A Schur complement for a lattice exciton on a star with three arms

The bonds ⟨ij⟩ are 1–2, 1–3, 1–4. An electron hops with amplitude −t and a hole with −t′. They have energy U on the same site and V on bonded sites. Enclose the lowest eigenvalue E₀ for
  (a) t = 1; t′ = 1; U = −3; V = −1
  (b) t = 1; t′ = 3; U = −6; V = 0
  (c) t = 3; t′ = 2; U = −6; V = −2

Bounds, including intermediate ones, are rounded outwards (lower ones down, upper ones up). Percentages come from the rounded numbers as printed.

(a) Let ψ depend on the particles' sites, in the order named. No off-diagonal element is positive, so by Perron–Frobenius some ground state is nonnegative and has every symmetry. Up to the site permutations (2 3 4) and (2 3), the amplitudes (with their weights) are ψ₁ on [1,1] (1), ψ₂ on [1,2] (3), ψ₃ on [2,1] (3), ψ₄ on [2,2] (3), ψ₅ on [2,3] (6). The weight w counts the configurations that share an amplitude. H is symmetric for the squared norm Σ wψ², and ⟨H⟩ = Σ wψ(Hψ)/Σ wψ². On the amplitudes, H acts as
  (Hψ)₁ = −3ψ₁ − 3ψ₂ − 3ψ₃
  (Hψ)₂ = −ψ₁ − ψ₂ − ψ₄ − 2ψ₅
  (Hψ)₃ = −ψ₁ − ψ₃ − ψ₄ − 2ψ₅
  (Hψ)₄ = −ψ₂ − ψ₃ − 3ψ₄
  (Hψ)₅ = −ψ₂ − ψ₃

Single out ψ₁, which has the lowest diagonal entry. Call its index a, and write Hₐₖ for the coefficient of ψₖ in (Hψ)ₐ. The block Q of the other amplitudes has no positive off-diagonal element. So for any positive vector u, it exceeds the diagonal matrix of the ratios dₖ = (Qu)ₖ/uₖ by a sum of squares. Eliminating those amplitudes then proves H ≥ E, if E is below every dₖ and Σₖ HₐₖHₖₐ/(dₖ − E) ≤ Hₐₐ − E. With u = (1, …, 1) the ratios are −4, −4, −5, −2, and E = −6.08 passes:
  3/(−4 + 6.08) + 3/(−4 + 6.08) ≤ 2.8847 ≤ −3 + 6.08 = 3.08.

With u = (2, 2, 2, 1) the ratios are −3, −3, −5, −4, and E = −5.45 passes:
  3/(−3 + 5.45) + 3/(−3 + 5.45) ≤ 2.4490 ≤ −3 + 5.45 = 2.45.

For an upper bound, ψ = (21, 8, 8, 7, 3) has Hψ = (−111, −42, −42, −37, −16) and ⟨H⟩ = (−2331 − 1008 − 1008 − 777 − 288)/(441 + 192 + 192 + 147 + 54) = −902/171 ≤ −5.2748. Ignoring the degeneracy H₁₁ = H₄₄, second-order perturbation theory, Hₐₐ − Σₖ HₐₖHₖₐ/(Hₖₖ − Hₐₐ), gives −3 − 3/2 − 3/2 = −6, provably too low.

Hence −5.45 ≤ E₀ ≤ −5.2748, a gap of 7.7% of the trial energy's depth below the best unsymmetrized configuration (at −3). Numerically (uncertified) E₀ ≈ −5.2749, so the lower bound has over 99% of the slack.

(b) Now
  (Hψ)₁ = −6ψ₁ − 9ψ₂ − 3ψ₃
  (Hψ)₂ = −3ψ₁ − ψ₄ − 2ψ₅
  (Hψ)₃ = −ψ₁ − 3ψ₄ − 6ψ₅
  (Hψ)₄ = −ψ₂ − 3ψ₃ − 6ψ₄
  (Hψ)₅ = −ψ₂ − 3ψ₃

Single out ψ₁. With u = (12, 9, 10, 4) the ratios are −3/2, −6, −99/10, −39/4, and E = −9.96 passes:
  27/(−3/2 + 9.96) + 3/(−6 + 9.96) ≤ 3.9491 ≤ −6 + 9.96 = 3.96.

For an upper bound, ψ = (27, 10, 7, 8, 3) has Hψ = (−273, −95, −69, −79, −31) and ⟨H⟩ = (−7371 − 2850 − 1449 − 1896 − 558)/(729 + 300 + 147 + 192 + 54) = −2354/237 ≤ −9.9324. Ignoring the degeneracy H₁₁ = H₄₄, second-order perturbation theory gives −6 − 9/2 − 1/2 = −11, provably too low.

Hence −9.96 ≤ E₀ ≤ −9.9324, a gap of 0.70% of the trial energy's depth below the best unsymmetrized configuration (at −6). Numerically E₀ ≈ −9.9375, so the lower bound has 82% of the slack.

(c) Now
  (Hψ)₁ = −6ψ₁ − 6ψ₂ − 9ψ₃
  (Hψ)₂ = −2ψ₁ − 2ψ₂ − 3ψ₄ − 6ψ₅
  (Hψ)₃ = −3ψ₁ − 2ψ₃ − 2ψ₄ − 4ψ₅
  (Hψ)₄ = −3ψ₂ − 2ψ₃ − 6ψ₄
  (Hψ)₅ = −3ψ₂ − 2ψ₃

Single out ψ₁. With u = (1, …, 1) the ratios are −11, −8, −11, −5, and E = −14.18 passes:
  12/(−11 + 14.18) + 27/(−8 + 14.18) ≤ 8.1426 ≤ −6 + 14.18 = 8.18.

With u = (14, 15, 12, 6) the ratios are −50/7, −26/5, −12, −12, and E = −12.22 passes:
  12/(−50/7 + 12.22) + 27/(−26/5 + 12.22) ≤ 6.2097 ≤ −6 + 12.22 = 6.22.

For an upper bound, ψ = (18, 7, 8, 6, 3) has Hψ = (−222, −86, −94, −73, −37) and ⟨H⟩ = (−3996 − 1806 − 2256 − 1314 − 666)/(324 + 147 + 192 + 108 + 54) = −3346/275 ≤ −12.1672. Ignoring the degeneracy H₁₁ = H₄₄, second-order perturbation theory gives −6 − 3 − 27/4 = −15.75, provably too low.

Hence −12.22 ≤ E₀ ≤ −12.1672, a gap of 0.86% of the trial energy's depth below the best unsymmetrized configuration (at −6). Numerically E₀ ≈ −12.1717, so the lower bound has 91% of the slack.